Bounds on the spread of a π₁ hole in 2-aminothiazole

2-Aminothiazole, C₃H₄N₂S, has the SMILES Nc1nccs1, whose order numbers its heavy atoms. It is held planar, with these (y, z) in Å: N1 (0.10, 2.07), C2 (0.07, 0.70), N3 (−1.05, 0.02), C4 (−0.77, −1.33), C5 (0.55, −1.67), S6 (1.50, −0.25), H on N1 (−0.78, 2.56), H on N1 (0.96, 2.59). The other hydrogens lie on the outer bisectors, with C–H = 1.09 Å. Ĥ is the Coulomb Hamiltonian of 8 π electrons (44 more are frozen) in 6 orbitals: π₁² π₂² π₃² π₄² of Hartree–Fock (RHF) in cc-pVDZ, and the 2 virtual π combinations closest to the STO-3G space. Its rounded integrals define a finite-basis problem, not the continuum one. Energies are in eV, with totals counted from E(RHF) = −622.361 Eh. The Fock levels are π₁ −15.79 (31% on C2), π₂ −12.57 (53% on N1), π₃ −10.38 (53% on S6), π₄ −8.09 (33% on C5), π₅ 6.58 (38% on C2) and π₆ 9.42 (37% on C4). Percentages are uncertified weights of orbitals on atoms and, below, of vectors in excitations i → a of the RHF determinant (only the largest are listed).

ψ is the lowest of 105 ¹A′ states (in Cs). An electron is suddenly removed from π₁. Bound the probability F(t) that the ion is left less than t above ψ, from k Lanczos steps on the normalized hole state. Their diagonal and off-diagonal elements a_k and b_k are fixed by its first 2k energy moments (ψ comes from an untimed, verified diagonalization). Bounds are rounded outwards. Widths are taken from the printed bounds; other table entries, intermediate steps and diagnostics use unrounded values.

The π₁ spin orbital has occupation 0.9904, and its hole spreads over 210 ²A″ states with mean a₁ = 15.932, against Koopmans' 15.79. The variance, b₁² = 3.261², is 22% π₂ π₄ → π₅, 16% π₃ π₄ → π₆ and 14% π₃² → π₅. By Cantelli, F(12) ≤ 3.261²/(3.261² + 3.932²) ≈ 0.408 and F(24) ≥ 8.068²/(3.261² + 8.068²) ≈ 0.859.

With a₂ = 22.604 and b₂ = 5.664, the orthonormal polynomials at t = 18 are p₁ = 2.068/3.261 = 0.6342 and p₂ = (−4.604×0.6342 − 3.261)/5.664 = −1.0913. So a line at 18 can hold at most 1/(1 + 0.6342² + 1.0913²) ≈ 0.386. It does so when the Lanczos matrix is extended to 3×3 with the diagonal element 18 − 5.664×0.6342/(−1.0913) ≈ 21.3, which gives the rounded weights 0.5737 at 13.7, 0.3857 at 18 and 0.0406 at 28.2. By the Chebyshev–Markov–Stieltjes inequalities, its weight below t, without and with that line, encloses the true one: F(18) is in [0.573, 0.960]. No gap is needed.

The chain goes on with (a, b) = (32.4, 8.7), (34.4, 11.6), …, and 32 steps take 1 ms. The table bounds F(t), and its last row the most that any cell of a fine partition of the energy axis can hold:
t | k = 1 | k = 2 | k = 4 | k = 8 | k = 16 | k = 32
12 | [0, 0.408] | [0, 0.190] | [0, 0.026] | [0, 0.010] | [0, 0.003] | [0, 0.001]
14 | [0, 0.741] | [0, 0.688] | [0, 0.614] | [0, 0.565] | [0, 0.373] | [0, 0.077]
15 | [0, 0.925] | [0.008, 0.903] | [0.333, 0.807] | [0.498, 0.777] | [0.661, 0.746] | [0.706, 0.728]
16 | [0, 1] | [0.198, 0.934] | [0.597, 0.824] | [0.665, 0.791] | [0.709, 0.761] | [0.721, 0.750]
17 | [0.096, 1] | [0.425, 0.948] | [0.673, 0.846] | [0.705, 0.813] | [0.723, 0.783] | [0.741, 0.762]
18 | [0.286, 1] | [0.573, 0.960] | [0.707, 0.877] | [0.724, 0.848] | [0.735, 0.818] | [0.751, 0.786]
20 | [0.608, 1] | [0.723, 0.982] | [0.745, 0.964] | [0.757, 0.950] | [0.782, 0.928] | [0.819, 0.905]
24 | [0.859, 1] | [0.859, 1] | [0.913, 0.997] | [0.925, 0.995] | [0.939, 0.992] | [0.956, 0.984]
any one line | ≤ 1 | ≤ 0.90 | ≤ 0.79 | ≤ 0.76 | ≤ 0.73 | ≤ 0.68

Diagonalization (uncertified) finds the main lines 0.56 at 14.12 (53% π₁ hole), 0.16 at 14.36 (54% π₄² → π₅), 0.061 at 19.42 (17% π₂ π₄ → π₅) and 0.029 at 20.70 (15% π₂ π₄ → π₆). The widest interval left, at t = 20, is 0.58 eV from the line at 19.42. By k = 32, at least 32% of the π₁ hole is provably outside its strongest line.

For each hole, the same bounds on F at a window's two ends bound the weight in it:
hole | occupation | a₁ | b₁ | k | heaviest Ritz line | window | weight in it
π₁ | 0.990 | 15.93 | 3.26 | 32 | 0.577 at 14.12 | 12 to 16 | [0.721, 0.749]
π₂ | 0.992 | 12.64 | 3.29 | 32 | 0.838 at 11.55 | 10 to 14 | [0.837, 0.843]
π₃ | 0.990 | 10.58 | 3.42 | 32 | 0.922 at 9.71 | 8 to 12 | [0.922, 0.923]
π₄ | 0.972 | 8.66 | 2.96 | 32 | 0.933 at 7.98 | 6 to 10 | [0.942, 0.943]